Three-index conditions on a few orbitals: doublet PtN at 2.5 Å, (13e, 9o)

The bond is stretched from 1.69 to 2.5 Å. H is the Coulomb Hamiltonian of 13 electrons in the 9 natural orbitals of a ²B₂ CASSCF/def2-TZVP (core potential on Pt) solution, with 6 inner orbitals (4 a₁, 1 b₁, 1 b₂) kept full. This finite model is defined by its integrals in double precision, and its lower bounds say nothing about the continuum.

Orbitals (C2v labels; main atomic weights):
1 (a₁): σ; N 2s 69%, Pt 5d 29%
2 (a₂): Pt 5dδ
3 (a₁): σ*; Pt 5d 65%, N 2s 29%
4 (b₂): Pt 5dπ
5 (a₁): σ; N 2p 60%, Pt 6s 37%
6 (b₁): π; Pt 5d 53%, N 2p 47%
7 (b₂): N 2pπ
8 (b₁): π*; N 2p 53%, Pt 5d 47%
9 (a₁): σ*; Pt 6s 55%, N 2p 39%

The determinant Φ with occupations |222222100⟩ and unpaired spins up lies at −172.5328 hartree. E is H's lowest doublet eigenvalue, in millihartree (mEh) from there, and −E will be called the correlation energy. On which orbitals must T1 and T2′ be imposed to mend the DQG lower bound?

Energy bounds are rounded outwards (lower ones down, upper ones up). The gaps and percentages that follow come from the printed numbers.

⟨H⟩ is linear in the one- and two-electron density matrices (the moments), so its minimum under conditions that every state obeys is a lower bound, here certified in interval arithmetic. The minimizing moments are called the optimum. With annihilators a, occupations n = a†a and their total N, ⟨B†B⟩ ≥ 0 for any linear combination B of monomials aa (D), a†a† (Q) or a†a (G). For aaa (T1) or a†aa (T2), the three-electron terms cancel in ⟨B†B + BB†⟩ ≥ 0. T2′ is ⟨B†B + CC†⟩ ≥ 0, where C is of type a†aa and B adds single annihilators to it. The moments are averaged over the doublet (Ψ's below, too), and obey the sum rules ⟨S²⟩ = 3/4 and ⟨X(N − 13)⟩ = 0 for X = 1 or a†a.

Full CI (470 ²B₂ functions) gives a state Ψ with the leading weights |222222100⟩ 0.390, |222220120⟩ 0.194, |222221110⟩ 0.157, |222211111⟩ 0.073, |222202102⟩ 0.048, |222212101⟩ 0.042 and occupations 1.999, 1.998, 1.997, 1.995, 1.636, 1.226, 1.002, 0.777, 0.370. With such a weight, Φ may lie well above the Hartree–Fock determinant, which would make relative gaps look smaller. Another doublet lies at most about 0.70 mEh higher, so an optimum may resemble a mixture of states more than Ψ. Ψ proves E ≤ −269.15 and is numerically exact, so a lower bound's gap to that is its own slack. DQG gives E ≥ −286.83 in 0.2 s, a gap of 17.68 mEh, or 6.6% of the correlation energy.

Restricted to k orbitals, T1 and T2′ are matrices with one row for each operator, or k(2k² − k + 1) spin-adapted rows. The DQG optimum, with (uncertified) occupations 1.927, 1.985, 1.789, 1.902, 1.626, 1.495, 0.997, 0.947, 0.333, violates them by over 10⁻⁵ on 8 of the 36 pairs, 48 of the 84 triples and 107 of the 126 quadruples of orbitals. An eigenvalue is the least value of a condition's mean square over B with coefficients of norm 1. Each line below adds the conditions on one of the most violated sets to DQG, or on all sets of a size at once, as separate matrices.
orbitals | rows | lowest eigenvalue | E ≥ | DQG gap closed
{6,8} | 14 | −0.025 | −286.59 | 1.4%
{8,9} | 14 | −0.022 | −286.63 | 1.1%
{5,8,9} | 48 | −0.042 | −286.27 | 3.2%
{5,7,9} | 48 | −0.036 | −286.28 | 3.1%
{6,7,8} | 48 | −0.026 | −286.58 | 1.4%
{3,5,7,9} | 116 | −0.050 | −284.49 | 13%
{3,5,8,9} | 116 | −0.049 | −285.46 | 7.7%
{5,6,8,9} | 116 | −0.047 | −285.44 | 7.9%
{3,5,6,8} | 116 | −0.043 | −285.87 | 5.4%
all pairs | 504 | – | −286.34 | 2.8%
all triples | 4032 | – | −284.92 | 11%

Now grow the best of those quadruples, 3 [σ*], 5 [σ], 7 [N 2pπ] and 9 [σ*], by adding each time the orbital that exposes the lowest eigenvalue. The DQG optimum violates T1 on the set. For B = a₉↑a₅↓a₅↑ (braces are anticommutators), {B†, B} = n₅↑n₅↓n₉↑ + (1−n₅↑)(1−n₅↓)(1−n₉↑) = 1 − n₅↑ − n₅↓ − n₉↑ + n₅↑n₅↓ + n₅↑n₉↑ + n₅↓n₉↑ has the mean 0.003 in Ψ, but −0.006 in that optimum.
The DQG optimum violates T2′ on the set. Take B₁ = a†₇↓a₉↑a₇↑ and B₂ = a†₉↓a₉↑a₅↑.
rounded mean of | Ψ | DQG
{B₁†, B₁} = n₇↑(1−n₇↓)n₉↑ + (1−n₇↑)n₇↓(1−n₉↑) = n₇↓ − n₇↑n₇↓ + n₇↑n₉↑ − n₇↓n₉↑ | 0.475 | 0.486
{B₂†, B₂} = n₅↑n₉↑(1−n₉↓) + (1−n₅↑)(1−n₉↑)n₉↓ | 0.093 | 0.024
{B₁†, B₂} = −[n₉↑ + (1−n₉↑)]a†₇↑a†₉↓a₇↓a₅↑ = −a†₇↑a†₉↓a₇↓a₅↑ | 0.148 | 0.128
In the last column the cross term's size exceeds the Cauchy–Schwarz limit √(0.486×0.024) = 0.108. For B = B₁ − 3B₂, ⟨B†B + BB†⟩ = 0.486 + 9×0.024 − 6×0.128 = −0.066, against 0.424 in Ψ. With 116 rows on {3,5,7,9} (0.4 s), E ≥ −284.49: 13% of the DQG gap is closed.

Adding orbital 1, 2, 4, 6 or 8 would expose an eigenvalue of −0.0057, −0.00091, −0.020, −0.016 or −0.033, so 8 [π*] is next. The previous optimum violates T1 on the enlarged set. Take B₁ = a₈↓a₈↑a₅↑, B₂ = a₉↑a₇↓a₇↑, B₃ = a₇↓a₇↑a₃↑ and B₄ = a₇↓a₇↑a₅↑, with {B₁†, B₂} = {B₁†, B₃} = 0.
rounded mean of | Ψ | optimum
{B₁†, B₁} = n₅↑n₈↑n₈↓ + (1−n₅↑)(1−n₈↑)(1−n₈↓) = 1 − n₅↑ − n₈↑ − n₈↓ + n₅↑n₈↑ + n₅↑n₈↓ + n₈↑n₈↓ | 0.27779 | 0.20664
{B₂†, B₂} = n₇↑n₇↓n₉↑ + (1−n₇↑)(1−n₇↓)(1−n₉↑) | 0.00076 | 0.01060
{B₃†, B₃} = n₃↑n₇↑n₇↓ + (1−n₃↑)(1−n₇↑)(1−n₇↓) | 0.00215 | 0.00828
{B₄†, B₄} = n₅↑n₇↑n₇↓ + (1−n₅↑)(1−n₇↑)(1−n₇↓) | 0.00152 | 0.00281
{B₁†, B₄} = [n₅↑ + (1−n₅↑)]a†₈↑a†₈↓a₇↓a₇↑ = a†₈↑a†₈↓a₇↓a₇↑ | −0.00006 | −0.00925
{B₂†, B₃} = [n₇↑n₇↓ − (1−n₇↑)(1−n₇↓)]a†₉↑a₃↑ = −(1 − n₇↑ − n₇↓)a†₉↑a₃↑ | −0.00006 | −0.00325
{B₂†, B₄} = [n₇↑n₇↓ − (1−n₇↑)(1−n₇↓)]a†₉↑a₅↑ = −(1 − n₇↑ − n₇↓)a†₉↑a₅↑ | −0.00034 | −0.00362
{B₃†, B₄} = [n₇↑n₇↓ − (1−n₇↑)(1−n₇↓)]a†₃↑a₅↑ = −(1 − n₇↑ − n₇↓)a†₃↑a₅↑ | −0.00011 | −0.00226
For B = B₁ + 7B₂ + 7B₃ + 15B₄, the last column gives ⟨B†B + BB†⟩ = 0.20664 + 49×0.01060 + 49×0.00828 + 225×0.00281 − 30×0.00925 − 98×0.00325 − 210×0.00362 − 210×0.00226 = −0.06679, against 0.66020 in Ψ.
The previous optimum violates T2′ on the enlarged set. For B = a†₈↓a₉↑a₅↓, {B†, B} = n₅↓(1−n₈↓)n₉↑ + (1−n₅↓)n₈↓(1−n₉↑) = n₈↓ − n₅↓n₈↓ + n₅↓n₉↑ − n₈↓n₉↑ has the mean 0.018 in Ψ, but −0.020 in that optimum. With 230 rows on {3,5,7,8,9} (0.5 s), E ≥ −283.56: 18% of the DQG gap is closed.

Adding orbital 1, 2, 4 or 6 would expose an eigenvalue of −0.0060, −0.0020, −0.035 or −0.042, so 6 [π] is next. The previous optimum violates T1 on the enlarged set. Take B₁ = a₈↑a₆↓a₆↑ and B₂ = a₈↓a₈↑a₆↑.
rounded mean of | Ψ | optimum
{B₁†, B₁} = n₆↑n₆↓n₈↑ + (1−n₆↑)(1−n₆↓)(1−n₈↑) = 1 − n₆↑ − n₆↓ − n₈↑ + n₆↑n₆↓ + n₆↑n₈↑ + n₆↓n₈↑ | 0.001 | 0.151
{B₂†, B₂} = n₆↑n₈↑n₈↓ + (1−n₆↑)(1−n₈↑)(1−n₈↓) | 0.001 | 0.041
{B₁†, B₂} = −[n₆↑n₈↑ − (1−n₆↑)(1−n₈↑)]a†₆↓a₈↓ = (1 − n₆↑ − n₈↑)a†₆↓a₈↓ | 0.001 | 0.098
In the last column the cross term's size exceeds the Cauchy–Schwarz limit √(0.151×0.041) = 0.079. For B = B₁ − 2B₂, ⟨B†B + BB†⟩ = 0.151 + 4×0.041 − 4×0.098 = −0.077, against 0.001 in Ψ.
The previous optimum violates T2′ on the enlarged set. Take B₁ = a†₇↓a₈↓a₈↑, B₂ = a†₇↓a₈↑a₆↓, B₃ = a†₇↑a₈↑a₆↑ and B₄ = a†₇↓a₈↓a₆↑.
rounded mean of | Ψ | optimum
{B₁†, B₁} = (1−n₇↓)n₈↑n₈↓ + n₇↓(1−n₈↑)(1−n₈↓) = n₇↓ − n₇↓n₈↑ − n₇↓n₈↓ + n₈↑n₈↓ | 0.3707 | 0.2534
{B₂†, B₂} = n₆↓(1−n₇↓)n₈↑ + (1−n₆↓)n₇↓(1−n₈↑) | 0.0510 | 0.1392
{B₃†, B₃} = n₆↑(1−n₇↑)n₈↑ + (1−n₆↑)n₇↑(1−n₈↑) | 0.1445 | 0.1349
{B₄†, B₄} = n₆↑(1−n₇↓)n₈↓ + (1−n₆↑)n₇↓(1−n₈↓) | 0.0397 | 0.1165
{B₁†, B₂} = −[(1−n₇↓)n₈↑ − n₇↓(1−n₈↑)]a†₈↓a₆↓ = (n₇↓ − n₈↑)a†₈↓a₆↓ | 0.1194 | 0.1110
{B₁†, B₃} = −[n₈↑ + (1−n₈↑)]a†₇↑a†₈↓a₇↓a₆↑ = −a†₇↑a†₈↓a₇↓a₆↑ | 0.2210 | 0.1466
{B₁†, B₄} = [(1−n₇↓)n₈↓ − n₇↓(1−n₈↓)]a†₈↑a₆↑ = −(n₇↓ − n₈↓)a†₈↑a₆↑ | 0.1016 | 0.0357
{B₂†, B₃} = −[n₈↑ + (1−n₈↑)]a†₆↓a†₇↑a₇↓a₆↑ = −a†₆↓a†₇↑a₇↓a₆↑ | 0.0651 | 0.0013
{B₂†, B₄} = [(1−n₇↓) + n₇↓]a†₆↓a†₈↑a₈↓a₆↑ = a†₆↓a†₈↑a₈↓a₆↑ | 0.0398 | 0.0170
{B₃†, B₄} = −[n₆↑ + (1−n₆↑)]a†₇↓a†₈↑a₈↓a₇↑ = −a†₇↓a†₈↑a₈↓a₇↑ | 0.0538 | −0.0214
For B = 3B₁ − 2B₂ − 3B₃ − B₄, the last column gives ⟨B†B + BB†⟩ = 9×0.2534 + 4×0.1392 + 9×0.1349 + 0.1165 − 12×0.1110 − 18×0.1466 − 6×0.0357 + 12×0.0013 + 4×0.0170 − 6×0.0214 = −0.0618, against 0.1233 in Ψ. With 402 rows on {3,5,6,7,8,9} (0.7 s), E ≥ −280.24: 37% of the DQG gap is closed.

Adding orbital 1, 2 or 4 would expose an eigenvalue of −0.011, −0.0082 or −0.037, so 4 [Pt 5dπ] is next. With 644 rows on {3,4,5,6,7,8,9} (1.4 s), E ≥ −276.96: 56% of the DQG gap is closed.

Adding orbital 1 or 2 would expose an eigenvalue of −0.013 or −0.031, so 2 [Pt 5dδ] is next. With 968 rows on {2,3,4,5,6,7,8,9} (3.0 s), E ≥ −276.15: 60% of the DQG gap is closed.

Orbital 1 [σ] comes last. With 1,386 rows on {1,2,3,4,5,6,7,8,9} (4.9 s), E ≥ −272.09: 83% of the DQG gap is closed, and 2.94 mEh (1.1% of the correlation energy) is left.

So 7 of the 9 orbitals, with 46% of the rows, bring 67% of what all 9 gain.